A lower bound worked in full for the 2-chloroallyl radical (C₃H₄Cl) with C1–C2 at 2.8 Å, (3e, 3o)

The model geometry is planar C2v, with these bond lengths in Å: C1–C2, C2–C3 1.39; C2–Cl 1.75; C1–H1, C3–H3 1.09; C1–H2, C3–H4 1.09. Angles: C3–C2–C1 125°, H1–C1–C2 120°, H2–C1–C2 122°. Dihedral: C3–C2–C1–H1 0°. From there C1–C2 is set to 2.8 Å, the pieces moving rigidly. H is the Coulomb Hamiltonian of 3 electrons in the 3 natural orbitals of a ²A″ CASSCF/6-31G solution, with 18 inner orbitals (15 a′, 3 a″) kept full.

Orbitals (Cs labels; main atomic weights):
1 (a′): σ(C1–C2); C1 2p 37%, C2 2p 35%
2 (a″): C1 2pπ
3 (a′): σ*(C1–C2); C1 2p 38%, C2 2p 31%, C2 2s 13%

With E_pq = Σ_σ a†_pσ a_qσ, and leaving out the constant energy of the nuclei and inner orbitals, H = Σ h_pq E_pq + ½ Σ (pq|rs)(E_pq E_rs − δ_qr E_ps). The integrals below, rounded to whole millihartrees (mEh), define this finite model, whose lower bounds say nothing about the continuum. Those not related to them by permutation symmetry are zero.
h₁₁ = −1131, h₂₂ = −1082, h₃₃ = −1033, h₁₃ = 134
(11|11) = 426, (22|22) = 568, (33|33) = 442, (11|22) = 351, (11|33) = 428, (22|33) = 371
(12|12) = 22, (13|13) = 182, (23|23) = 25
(11|13) = −1, (12|23) = −23, (13|22) = −155, (13|33) = −8

Enclose its lowest doublet energy E by a trial state and a certificate short enough to check.

Energy bounds are rounded outwards (lower ones down, upper ones up), and floors on eigenvalues and the certificate's constant are rounded down. Gaps come from the printed energies.

The determinant Φ with occupations |210⟩ has E₀ = 2h₁₁ + h₂₂ + (11|11) + 2(11|22) − (12|12) = −2238. These orthogonal functions have its spin:
E₃₁²Φ/2, with coupling to Φ (13|13) = 182, lies −2h₁₁ + 2h₃₃ − (11|11) + (33|33) − 2(11|22) + 2(22|33) + (12|12) − (23|23) = 249 above it
E₃₂E₂₁Φ, with squared norm 2 and coupling to Φ h₁₃ + (11|13) + (12|23) + (13|22) = −45
On Φ and these, H − E₀ has the lower triangle [0; 182, 249; −45, 17, 130]. The coefficients 1, −0.53, 0.16 give E ≤ −2238 − 136.9311/1.3321 ≤ −2340.79. Full CI, which is numerically exact, gives E ≤ −2349.331, so the correlation energy E₀ − E is 111.331 mEh.

On 3 electrons, H is a sum over pairs of K = (h + h′)/2 + v, where h and h′ act on the pair's two electrons and v is their repulsion. A doublet has on average 1.5 singlet and 1.5 triplet pairs. Each costs at least K's lowest eigenvalue for its spin (the D condition). The normalized pair 11 has 2×(−1131)/2 + 426 = −705.0, and 12 has (−1131 − 1082)/2 + 351 ± 22. Here are K's blocks, as rounded lower triangles, each with a floor on its eigenvalues that was proved by exact elimination.
Singlet 11, 13, 22, 33: [−705.0; 93.3, −472.0; 22.0, −32.5, −514.0; 182.0, 83.4, 25.0, −591.0] ≥ −840.9
Singlet 12, 23: [−733.5; −111.0, −661.5] ≥ −814.2
Triplet 12, 23: [−777.5; 65.0, −711.5] ≥ −817.4
Triplet 13: −836.0
So E ≥ −1.5×840.9 − 1.5×836.0 ≥ −2515.4, a gap of 149% of the correlation energy.

Holes give the Q condition. The full shell has the Fock elements F₁₁ = −1131 + 426 + 2×351 − 22 + 2×428 − 182 = 649, F₂₂ = −1082 + 568 + 2×351 − 22 + 2×371 − 25 = 883, F₃₃ = −1033 + 442 + 2×428 − 182 + 2×371 − 25 = 800 and F₁₃ = −162, and the energy tr(h + F) = −914. Its 3 holes have −F for h and the same repulsion, and form 1.5 singlet and 1.5 triplet pairs.
Singlet 11, 13, 22, 33: [−223.0; 113.1, −114.5; 22.0, −32.5, −315.0; 182.0, 103.2, 25.0, −358.0] ≥ −486.7
Singlet 12, 23: [−393.0; −97.0, −445.5] ≥ −519.8
Triplet 12, 23: [−437.0; 51.0, −495.5] ≥ −525.1
Triplet 13: −478.5
So E ≥ −914 − 1.5×519.8 − 1.5×525.1 ≥ −2481.4, a gap of 119%.

Subtracting squares first does better. Let γ_pq = ⟨E_pq⟩ and Γ_pq,rs = Σ_στ ⟨a†_pσ a†_qτ a_sτ a_rσ⟩ = Γ_qp,sr = Γ_rs,pq in a real state, so that ⟨H⟩ = Σ h_pq γ_pq + ½ Σ (pr|qs) Γ_pq,rs. ‖B‖² is ⟨B†B⟩ summed over any spin components, and P†_pq = a†_p↑a†_q↓ + a†_q↑a†_p↓ (one term if p = q).
s₁ = ‖P†₁₁ + 0.8P†₁₃ + 0.55P†₃₃‖² = 2.5825 − 1.64γ₁₁ − 0.9425γ₃₃ − 2.48γ₁₃ + 0.5Γ₁₁,₁₁ + 0.64Γ₁₃,₁₃ + 0.64Γ₁₃,₃₁ + 0.15125Γ₃₃,₃₃ + 1.6Γ₁₁,₁₃ + 0.55Γ₁₁,₃₃ + 0.88Γ₁₃,₃₃
s₂ = ‖P†₁₃ − 0.61P†₁₁ − 0.35P†₃₃‖² = 2.4946 − 1.3721γ₁₁ − 1.1225γ₃₃ + 1.92γ₁₃ + 0.18605Γ₁₁,₁₁ + Γ₁₃,₁₃ + Γ₁₃,₃₁ + 0.06125Γ₃₃,₃₃ − 1.22Γ₁₁,₁₃ + 0.2135Γ₁₁,₃₃ − 0.7Γ₁₃,₃₃
s₃ = ‖E₁₂ − 0.55E₃₂‖² = 1.3025γ₂₂ + Γ₁₂,₂₁ + 0.3025Γ₂₃,₃₂ − 1.1Γ₁₂,₂₃

In ⟨H⟩ − 142.8s₁ − 28.2s₂ − 18.2s₃, these coefficients change:
constant: −2.5825×142.8 − 2.4946×28.2 ≥ −439.13
γ₁₁: −1131 + 1.64×142.8 + 1.3721×28.2 ≈ −858.11
γ₂₂: −1082 − 1.3025×18.2 ≈ −1105.71
γ₃₃: −1033 + 0.9425×142.8 + 1.1225×28.2 ≈ −866.76
γ₁₃: 268 + 2.48×142.8 − 1.92×28.2 = 568
Γ₁₁,₁₁: 213 − 0.5×142.8 − 0.18605×28.2 ≈ 136.35
Γ₁₂,₂₁: 22 − 18.2 = 3.8
Γ₁₃,₁₃: 428 − 0.64×142.8 − 28.2 ≈ 308.41
Γ₁₃,₃₁: 182 − 0.64×142.8 − 28.2 ≈ 62.41
Γ₂₃,₃₂: 25 − 0.3025×18.2 ≈ 19.49
Γ₃₃,₃₃: 221 − 0.15125×142.8 − 0.06125×28.2 ≈ 197.67
Γ₁₁,₁₃: −2 − 1.6×142.8 + 1.22×28.2 ≈ −196.08
Γ₁₁,₃₃: 182 − 0.55×142.8 − 0.2135×28.2 ≈ 97.44
Γ₁₂,₂₃: −46 + 1.1×18.2 = −25.98
Γ₁₃,₃₃: −16 − 0.88×142.8 + 0.7×28.2 ≈ −121.92
Sharing each, unrounded, among its equal moments gives new integrals, and a new K.
Singlet 11, 13, 22, 33: [−585.41; 62.17, −491.62; 22.00, −32.53, −537.71; 97.44, 114.61, 25.00, −471.41] ≥ −641.75
Singlet 12, 23: [−627.11; −25.99, −595.74] ≥ −641.79
Triplet 12, 23: [−634.71; 0.01, −634.73] ≥ −634.74
Triplet 13: at least −616.44
So E ≥ −439.13 − 1.5×641.79 − 1.5×634.74 ≥ −2353.93, a gap of 4.1%, and with the short trial state −2353.93 ≤ E ≤ −2340.79.

What each square buys, with the weights optimized afresh each time:
square | E ≥ with those up to it | E ≥ with all but it
s₁ | −2384.2 | −2495.9
s₂ | −2361.1 | −2365.6
s₃ | −2353.9 | −2361.1

A semidefinite program over all squares of aa, a†a† and a†a (DQG) certifies −2352.92 (a gap of 3.2%, in 0.01 s). Adding T1 and T2′, the sums of two squares of cubic operators whose three-electron terms cancel, gives −2349.332 (exact but for rounding).